Casimir bounds for V₆Cr₂ as a singly bridged double cubane

Sites 1, 2, 3, 6, 7, 8 are V⁴⁺ (s = 1/2); sites 4, 5 are Cr³⁺ (s = 3/2). H = Σ J Sᵢ·Sⱼ over 13 bonds (model values, cm⁻¹):
J = 200 on 1–2, 1–3, 2–3, 6–7, 6–8, 7–8
J = 20 on 1–4, 2–4, 3–4, 4–5, 5–6, 5–7, 5–8
Bound E₀, the lowest of its 1024 energies, by splitting H into solvable pieces.

Bounds are rounded outwards (lower ones down, upper ones up). Gaps, the slack and its shares come from the printed numbers.

If H is a sum of pieces, E₀ is at least the sum of their lowest eigenvalues. S(A) sums the spins on the sites A, so S(A)² = Σ s(s+1) + 2Σ Sᵢ·Sⱼ. Two such spins of sizes a and b, coupled to c (written a ⊗ b → c), have S(A)·S(B) = [c(c+1) − a(a+1) − b(b+1)]/2. Images are under the 72 symmetries generated by (2 3), (7 8), (6 7), (1 2) and (1 6)(2 7)(3 8)(4 5).

Minimizing each bond, E₀ ≥ −6×200×(1/2)×(1/2 + 1) − 6×20×(1/2)×(3/2 + 1) − 20×(3/2)×(3/2 + 1) = −1125. That would need S₄·S(1,2,3,5) = −3×1.25 − 3.75 = −7.5, below its minimum −6.

A star is a site with some of its neighbours. A linear program shares the couplings among stars:
  20 S₁·S(2,3,4) ≥ −20×(1/2)×(5/2 + 1) = −35; likewise S₂·S(1,3,4), S₃·S(1,2,4), S₆·S(5,7,8), S₇·S(5,6,8) and S₈·S(5,6,7)
  80 S₁·S(2,3) ≥ −80×(1/2)×(1 + 1) = −80; likewise S₂·S(1,3), S₃·S(1,2), S₆·S(7,8), S₇·S(6,8) and S₈·S(6,7)
  20 S₄·S₅ ≥ −20×(3/2)×(3/2 + 1) = −75
Pairs in several pieces get their full J: 2×80 + 2×20 = 200 on 1–2 (and pairs equivalent by symmetry). So E₀ ≥ −6×35 − 6×80 − 75 = −765. No weights do better: ⟨Sᵢ·Sⱼ⟩ = −0.5 on 1–2, 1–3, 2–3, 6–7, 6–8, 7–8; −0.75 on 1–4, 2–4, 3–4, 5–6, 5–7, 5–8; −3.75 on 4–5 obeys all such inequalities at this energy. But it makes S(1,2,3)² = 2.25 + 2×(−3×0.5) = −0.75, below its minimum 0.75.

Adding triangles and tetrahedra:
  10 S(1,2,3,4)² ≥ 0; likewise S(5,6,7,8)²
  90 S(1,2,3)² ≥ 90×(1/2)×(3/2) = 67.5; likewise S(6,7,8)²
  20 S₄·S₅ ≥ −20×(3/2)×(3/2 + 1) = −75
Pairs in several pieces get their full J: 180 + 20 = 200 on 1–2 (and pairs equivalent by symmetry). Subtract the squares' s(s+1) terms, 600×0.75 + 20×3.75 = 525. So E₀ ≥ 2×67.5 − 75 − 525 = −465. Bicliques such as S(1,2)·S(3,4) gain nothing.

S(A)², S(B)² and S(A)·S(B) commute, so mixed pieces are solvable too, bonded or not:
  10 S₄·S(1,2,3,5) + 3 S(1,2,3,5)² is least at 3/2 ⊗ 2 → 1/2: 10×(−4.5) + 3×6 = −27 [2 images]
  10 S₄·S(1,2,3) + 9 S(1,2,3)² is least at 3/2 ⊗ 1/2 → 1: 10×(−1.25) + 9×0.75 = −5.75 [2 images]
  −6 S₄·S(6,7,8) + 88 S(6,7,8)² is least at 3/2 ⊗ 1/2 → 2: −6×0.75 + 88×0.75 = 61.5 [2 images]
Pairs in several pieces get their full J: 176 + 18 + 6 = 200 on 1–2; 2×10 = 20 on 1–4, 4–5; 6 − 6 = 0 on 1–5 (and pairs equivalent by symmetry). Subtract the squares' s(s+1) terms, 6×3.75 + 600×0.75 = 472.5. So E₀ ≥ −2×27 − 2×5.75 + 2×61.5 − 472.5 = −415.

Any state's mean energy bounds E₀ from above. A collinear state with 2, 3, 5, 6 down frustrates 1–4, 2–3, 5–6, 7–8 and gives −4×50 − 45 − 4×15 + 2×15 + 2×50 = −175. In a coupled state Sᵢ acts as gᵢS(A) (projection theorem), with g = 1 at first. Joining A to B adds the energy K times the product S(A)·S(B), where K = Σ J gᵢgⱼ over the bonds between them:
  Align S(3,5) to 2: g = 1/4 for s = 1/2 and 3/4 for s = 3/2.
  Align S(4,8) to 2: g = 1/4 for s = 1/2 and 3/4 for s = 3/2.
  S₁ with S₂, 1/2 ⊗ 1/2 → 0: product (0 − 0.75 − 0.75)/2 = −0.75, K = 200, energy −150.
  S₆ with S₇, 1/2 ⊗ 1/2 → 0: product (0 − 0.75 − 0.75)/2 = −0.75, K = 200, energy −150.
  S(3,5) with S(4,8), 2 ⊗ 2 → 0: product (0 − 6 − 6)/2 = −6, K = 2×20×(1/4)×(3/4) + 20×(3/4)×(3/4) = 18.75, energy −112.5.
So E₀ ≤ −2×150 − 112.5 = −412.5, with S = 0.

method | certified E₀ | relative gap to −413.729
13 bonds | ≥ −1125.00 | 172%
+ 46 stars | ≥ −765.00 | 85%
+ 10 triangles and tetrahedra | ≥ −465.00 | 12%
+ 6 bicliques | ≥ −465.00 | 12%
6 pieces as above | ≥ −415.00 | 0.31%
SDP, ⟨O†O⟩ ≥ 0 for O linear in the spins (5 moments, <0.1 s) | ≥ −532.51 | 29%
SDP, O quadratic (25 moments, <0.1 s) | ≥ −413.730 | <0.001%
collinear | ≤ −175.00 | 58%
coupled | ≤ −412.50 | 0.30%
diagonalization (blocks ≤ 55, <0.1 s) | −413.730 to −413.729 | 0

Uncertified ⟨Sᵢ·Sⱼ⟩, averaged over images, in one of the degenerate ground states (coupled state in brackets): −0.25 (−0.25) on 1–2, −0.41 (−0.38) on 1–4, −3.25 (−3.38) on 4–5. The last split's slack, −413.729 + 415 = 1.271, divides among its pieces by how far their means in that state (from unrounded correlations) exceed their minima:
piece | mean | minimum | share with images
10 S₄·S(1,2,3) + 9 S(1,2,3)² | −5.432 | −5.75 | 50%
−6 S₄·S(6,7,8) + 88 S(6,7,8)² | 61.69 | 61.5 | 30%
10 S₄·S(1,2,3,5) + 3 S(1,2,3,5)² | −26.873 | −27 | 20%

Diagonalization finds S = 0 for the ground state. It puts other total spins, led by 1, above −395.40, so at least 18.329 cm⁻¹ higher.